Bounding an observable with 2-RDM conditions: 8 electrons in 6 orbitals of the molecule O[SeH] with its Se–H4 bond stretched to 2.75 Å

The molecule H₂OSe (SMILES O[SeH]), with its Se–H4 bond stretched from 1.46 to 2.75 Å. Bond lengths in Å: O–Se 1.80. We keep 8 electrons in 6 localized RHF/def2-SVP orbitals, and freeze the other 36. Filled in the mean field: 1 = σ(O–Se), 2 = s(Se), 3 = σ(Se–H4), 4 = p(Se). Empty: 5 = σ*(O–Se), 6 = σ*(Se–H4).

H = Σ h_pq E_pq + ½ Σ (pq|rs)(E_pq E_rs − δ_qr E_ps), where E_pq = a_p†a_q + b_p†b_q, and a and b annihilate up and down electrons. Our bounds are for this finite model, defined by these rounded integrals, with h_pq = h_qp, (pq|rs) = (qp|rs) = (rs|pq) and all others zero. Repulsion integrals under 6 were replaced by their mean field. All energies are in millihartree.
h11 = −3352, h22 = −3281, h33 = −2309, h44 = −2793, h55 = −2619, h66 = −2292, h12 = −203, h13 = −20, h14 = 3, h15 = 119, h16 = 1, h23 = −76, h25 = 132, h26 = −48, h34 = −1, h35 = −1, h36 = −480, h56 = 5
(11|11) = 719, (11|22) = 329, (11|33) = 242, (11|44) = 333, (11|55) = 522, (11|66) = 271, (22|22) = 508, (22|33) = 294, (22|44) = 437, (22|55) = 383, (22|66) = 314, (33|33) = 368, (33|44) = 275, (33|55) = 257, (33|66) = 367, (44|44) = 435, (44|55) = 357, (44|66) = 289, (55|55) = 456, (55|66) = 280, (66|66) = 385
(12|12) = 18, (14|14) = 10, (15|15) = 140, (16|16) = 6, (23|23) = 38, (24|24) = 96, (25|25) = 59, (26|26) = 48, (34|34) = 12, (35|35) = 10, (36|36) = 147, (45|45) = 21, (46|46) = 14, (56|56) = 13
(11|12) = 33, (11|15) = 141, (11|16) = −15, (11|25) = −78, (11|35) = −6, (11|36) = 77, (11|56) = −19, (22|15) = −70, (22|23) = −10, (22|25) = 22, (22|26) = −10, (22|35) = 6, (22|36) = 117, (22|56) = 6, (33|15) = −30, (33|16) = 7, (33|23) = 25, (33|26) = 29, (33|36) = −45, (44|12) = 10, (44|15) = −54, (44|25) = −11, (44|36) = 96, (55|12) = 15, (55|15) = 52, (55|16) = −8, (55|25) = −33, (55|36) = 86, (55|56) = −8, (66|12) = 6, (66|15) = −24, (66|23) = 15, (66|25) = −6, (66|26) = 20, (66|36) = −47
(12|15) = −10, (12|25) = −29, (13|35) = −6, (13|56) = −6, (14|24) = 9, (14|45) = −14, (15|16) = −11, (15|25) = −13, (15|36) = −20, (15|56) = −8, (23|26) = 42, (23|56) = −6, (24|45) = −15, (25|36) = −6, (26|35) = −6, (26|36) = −7, (26|56) = −8, (34|46) = 12, (35|56) = 10

We want two-sided bounds on A = E31², twice the amplitude for moving a pair from σ(O–Se) to σ(Se–H4), in the lowest singlet. Which conditions matter for it? The variational 2-RDM (two-electron reduced density matrix) lower bound, or bootstrap, is a semidefinite program. Its unknowns are the one- and two-body moments (expectation values), and it minimizes ⟨H⟩ under conditions that the true state meets. The moments that it finds, the minimizer, need not be those of any state. They can be taken real, and averaged over spin rotations. We start with the sum rules ⟨N⟩ = 8, ⟨E_pq N⟩ = 8⟨E_pq⟩ and ⟨S²⟩ = 0, and with ⟨O†O⟩ ≥ 0 for every O that removes two electrons (the P condition), adds two (Q) or moves one (G). To bound A, we minimize ⟨A⟩ or ⟨−A⟩ instead, with the ceiling ⟨H⟩ ≤ −14234.89, which is just above the energy of the trial state. At each step we try further conditions, going on to larger ones, up to a limit, if none gains much. We shortlist them by their results, and from that list keep the cheapest that narrows the range at least two thirds as much as the best. Tables also give the gain in the energy bound.

For orbital 1, say, α1 = a1†a1, β1 = b1†b1, α1′ = 1 − α1, n1 = E11, m1 = 2 − n1, S1 is its spin, and z1 and s1 project on zero and single occupation. A configuration lists the number of electrons in each orbital. We compare with a trial state, here the lowest singlet eigenvector, at −14234.893. Its main configurations, with their weights rounded down, are 222200 81.6%, 220202 16.3%, 022220 0.83%, 211202 0.31%, 020222 0.17%, 202220 0.12%. Numbers are computed in floating point unless they are called proved. Proved bounds are rounded outwards. Unproved energies and gains can be off by 1 in their last digit, as we round them so that they add up. Working uses the printed numbers, an expectation value given without working uses the unrounded moments, and a 0 may be a small number rounded.

The trial state has ⟨A⟩ = 0.0028. Adding λA to H, made Hermitian, would change its energy by λ⟨A⟩ − ½χλ² to second order, with χ = 0.209 per hartree. So actual states with a small extra energy g can shift ⟨A⟩ by about √(2χg). P, Q and G bound the energy by −14236.218, which is g = 1.328 below the ceiling, and that suggests a range of ±0.0236. Diagonalizing H + λA for all λ shows that actual singlet states within that g shift it by −0.0237 and +0.0238 at most.

Step 1. The range is −0.0353 to 0.0418, a width of 0.0771. We always look at the end that is further from the trial state's value. Here that is the upper end, the minimizer of ⟨−A⟩. We show a few of the moments, rounded, in units of 10⁻⁴. We mostly pick ones that differ a lot from the trial state's, or that A or a test below depends on.
moment | meaning | trial state | minimizer
m1 | holes in σ(O–Se) | 229 | 278
z4 | p(Se) empty | 7 | 15
m1n6 | holes in σ(O–Se) times electrons in σ*(Se–H4) | 87 | 225
n5n6 | electrons in σ*(O–Se) times electrons in σ*(Se–H4) | 111 | 279
E31² | a pair from σ(O–Se) to σ(Se–H4) | 28 | 418
E51E63 | electrons from σ(O–Se) to σ*(O–Se) and from σ(Se–H4) to σ*(Se–H4) | 351 | 782
E61E62 | electrons from σ(O–Se) to σ*(Se–H4) and from s(Se) to σ*(Se–H4) | 35 | 149
Against the trial state, the minimizer changes the terms of H that move no electrons by +5.87. Among the others, it saves most on moving two electrons from σ(O–Se) and σ(Se–H4) to σ*(O–Se) and σ*(Se–H4) (−1.72), then a pair from σ(O–Se) to σ*(O–Se) (−1.03), then an electron from σ(Se–H4) to σ*(Se–H4) (−0.90).

In the first two steps we search separately for broken equations ⟨[H, E_pq]⟩ = 0, and may reserve a numbered test for one of them, even if other kinds of test promise more. To find the other numbered tests, we scan thousands of simple inequalities at the minimizer, and pick a few that it breaks, favouring short ones with a large estimated gain.

(1) An eigenstate's energy doesn't change to first order when s(Se) is rotated into σ(O–Se), so ⟨[H, E12]⟩ = 0. We write out the commutator's largest terms, with the moments as plain numbers, and add the others last.
⟨[H, E12]⟩ = ⟨−159 m1 + 81 E51E52 + 13 E51² + 139 E21n5 − 354 E21m1 + 159 m2 + 21.5 m1n5 + …⟩ = −159(0.0278) + 81(0.0518) + 13(−0.2078) + 139(0.0166) − 354(0.0061) + 159(0.0109) + 21.5(0.0544) + (−0.78) ≈ −0.66, which is impossible.

Erdahl's T2 condition is ⟨O†O + OO†⟩ ≥ 0 for any sum O of products of a creator followed by two annihilators. The three-body terms cancel.
(2) This tests the amplitude for moving a pair from σ(O–Se) to σ(Se–H4) with the T2 operators u = b3†a1a5, v = b5†a5a6 and w = b1†a3a5, writing (u,v) for ⟨u†v + vu†⟩.
(u,u) = ⟨α1β3′α5 + α1′β3α5′⟩ = ⟨α1′ − α1′β3′ − α1′α5 + β3′α5⟩ = 139 − 46 − 137 + 54 = 10
(v,v) = ⟨α5β5′α6 + α5′β5α6′⟩ = ⟨β5 − α5β5 + α5α6 − β5α6⟩ = 171 − 163 + 67 − 73 = 2
(w,w) = ⟨β1′α3α5 + β1α3′α5′⟩ = ⟨α3′ − β1′α3′ + β1′α5 − α3′α5⟩ = 1737 − 46 + 135 − 58 = 1768
(u,v) = ⟨a6†b3†b5a1⟩ = 0
(u,w) = ⟨−a3†b3†b1a1⟩ = −209
(v,w) = ⟨a6†b1†b5a3⟩ = −101
For O = 7u + 5v + w, (O,O) = 49(10) + 25(2) + 1768 + 70(0) + 14(−209) + 10(−101) = −1628, which is impossible. The trial state gives 1692.

(3) The spin of p(Se) can't pair fully with σ(Se–H4) and σ*(Se–H4) at once. They have spin j ≤ 1, and its product with a spin ½ is at least −(j + 1)/2. So S4·(S3 + S6) ≥ −s4.
⟨s4 + S3·S4 + S4·S6⟩ = 13 + (−7) + (−9) = −3, which is impossible. The trial state gives 0.1.

T1 is like T2, but for products of three annihilators. Braces limit O to some orbitals. Three sets in braces give the orbitals for each of O's three factors. Doublet or quartet limits O to that spin. We can ask that a few orbitals have a positive reduced density matrix, with only the electron numbers and spins that the other orbitals can complete. Its higher moments are new unknowns, shared with any other condition on those orbitals. The Brillouin conditions are ⟨[H, E_pq]⟩ = 0, which holds in any eigenstate.
A condition's cost is its number of Lagrange multipliers: one for an equation or inequality, and r(r + 1)/2 for each spin block with r rows, which makes 2034 for P, Q and G.
To search for good orbitals for a type of condition, we estimate the gains of many choices for the end that we look at, solve with up to three of the most promising, and list the best for that end. Other candidates may just take the orbitals of a numbered test. In all we solve with 15 conditions, and list 9.
condition | cost | energy gain | least ⟨A⟩ | greatest ⟨A⟩ | width
(1) alone | 1 | 0.000 | −0.0352 | 0.0417 | 0.0769
(2) alone | 1 | 0.000 | −0.0353 | 0.0384 | 0.0737
(2) with any coefficients | 6 | 0.000 | −0.0336 | 0.0382 | 0.0718
Brillouin conditions | 15 | 0.000 | −0.0352 | 0.0416 | 0.0768
T1 on {1,3,6} | 37 | 0.000 | −0.0344 | 0.0395 | 0.0739
quartet T2 on {1,3,5} | 45 | 0.006 | −0.0344 | 0.0398 | 0.0742
density matrix of {1,5,6} | 91 | 0.020 | −0.0267 | 0.0328 | 0.0595
density matrix of {3,4,6} | 91 | 0.037 | −0.0349 | 0.0409 | 0.0758
T1 on {1,3,6}{1,3,6}{3,5,6} | 163 | 0.005 | −0.0311 | 0.0370 | 0.0681
The Brillouin conditions close 0% of the energy gap, and under 1% of the range. We keep the density matrix of {1,5,6}.

Step 2. We look at the upper end, the minimizer of ⟨−A⟩.
moment | meaning | trial state | minimizer
m1n6 | holes in σ(O–Se) times electrons in σ*(Se–H4) | 87 | 213
m3n6 | holes in σ(Se–H4) times electrons in σ*(Se–H4) | 6722 | 6903
n5n6 | electrons in σ*(O–Se) times electrons in σ*(Se–H4) | 111 | 226
E63 | an electron from σ(Se–H4) to σ*(Se–H4) | −68 | −46
E31² | a pair from σ(O–Se) to σ(Se–H4) | 28 | 328

(4) This tests the amplitude for moving an electron from σ(Se–H4) to σ*(Se–H4) with the T1 operators u = a3b3a6, v = a3a6b6 and w = a1b1a6.
(u,u) = ⟨α3β3α6 + α3′β3′α6′⟩ = ⟨α6 + α3′β3′ − α3′α6 − β3′α6⟩ = 26
(v,v) = ⟨α3α6β6 + α3′α6′β6′⟩ = ⟨α3′ − α3′α6 − α3′β6 + α6β6⟩ = 39
(w,w) = ⟨α1β1α6 + α1′β1′α6′⟩ = ⟨α6 + α1′β1′ − α1′α6 − β1′α6⟩ = 1793
(u,v) = ⟨b6†b3α3′ − b6†b3α6⟩ = −26
(u,w) = ⟨a3†b3†b1a1⟩ = 164
(v,w) = ⟨−a3†b6†b1a1⟩ = 1
For O = 11u + 7v − w, (O,O) = 121(26) + 49(39) + 1793 + 154(−26) − 22(164) − 14(1) = −776, which is impossible. The trial state gives 2854.

T2′ extends T2 by letting each of its two squares add its own single annihilators, on any of the same orbitals, to O.
We solve with 26 conditions, and list 10. From a long list like this one we also drop some at random, but never the best of all for that end.
condition | cost | energy gain | least ⟨A⟩ | greatest ⟨A⟩ | width
Brillouin conditions | 15 | 0.000 | −0.0266 | 0.0321 | 0.0587
T1 on {6}{1,3}{1,3,6} | 22 | 0.000 | −0.0267 | 0.0325 | 0.0592
quartet T2 on {2,3,6} | 45 | 0.008 | −0.0262 | 0.0319 | 0.0581
density matrix of {1,3,6} | 91 | 0.004 | −0.0260 | 0.0311 | 0.0571
T2 on {1,5}†{1,5}{3,6} | 172 | 0.087 | −0.0247 | 0.0308 | 0.0555
T1 on {1,2,3,6} | 220 | 0.051 | −0.0250 | 0.0293 | 0.0543
density matrices of {1,2,5}, {1,3,6}, {2,3,6} and {3,5,6} | 364 | 0.234 | −0.0222 | 0.0261 | 0.0483
T2′ on {1,3,5,6}†{5}{1,3,6} | 606 | 0.084 | −0.0247 | 0.0302 | 0.0549
T1 on {1,2,3,5,6} | 875 | 0.238 | −0.0204 | 0.0249 | 0.0453
quartet T2 on {1,2,3,5,6} | 1275 | 1.009 | −0.0088 | 0.0141 | 0.0229
We keep quartet T2 on {1,2,3,5,6}.

Step 3. We look at the lower end, the minimizer of ⟨A⟩.
moment | meaning | trial state | minimizer
m4 | holes in p(Se) | 15 | 33
m4n5 | holes in p(Se) times electrons in σ*(O–Se) | 23 | 52
E63 | an electron from σ(Se–H4) to σ*(Se–H4) | −68 | −63
E31² | a pair from σ(O–Se) to σ(Se–H4) | 28 | −88
E51E63 | electrons from σ(O–Se) to σ*(O–Se) and from σ(Se–H4) to σ*(Se–H4) | 351 | 434

We solve with 21 conditions, and list 9.
condition | cost | energy gain | least ⟨A⟩ | greatest ⟨A⟩ | width
Brillouin conditions | 15 | 0.013 | −0.0086 | 0.0139 | 0.0225
density matrix of {2,3,6} | 91 | 0.026 | −0.0084 | 0.0140 | 0.0224
quartet T1 | 210 | 0.000 | −0.0088 | 0.0141 | 0.0229
T1 on {2,3,4,6} | 220 | 0.053 | −0.0078 | 0.0138 | 0.0216
quartet T2 on {1,2,4,6}†{3,5,6}{4,5,6} | 300 | 0.001 | −0.0088 | 0.0141 | 0.0229
density matrix of {1,3,5,6} | 507 | 0.152 | −0.0052 | 0.0106 | 0.0158
T2′ on {2,3,6} | 606 | 0.004 | −0.0088 | 0.0141 | 0.0229
T1 on {1,2,3,4,6} | 875 | 0.061 | −0.0074 | 0.0130 | 0.0204
T2′ on {1,2,3,6}†{3,6}{2,3,6} | 898 | 0.019 | −0.0085 | 0.0140 | 0.0225
We keep the density matrix of {1,3,5,6}.

For comparison, we add whole conditions to P, Q and G in place of ours.
condition | cost | energy gap | width | width with the Brillouin conditions too
all of T1 | 2695 | 0.799 | 0.0401 | 0.0401
all of T2′ | 30201 | 0.011 | 0.0049 | 0.0049

For the conditions that we kept, the Lagrange multipliers write A and −A as constants plus terms with nonnegative expectation values (sum-of-squares certificates, too long to print). Rounding them and the trial state, checking in exact arithmetic and rounding the result outwards proves −0.0053 ≤ ⟨A⟩ ≤ 0.0107.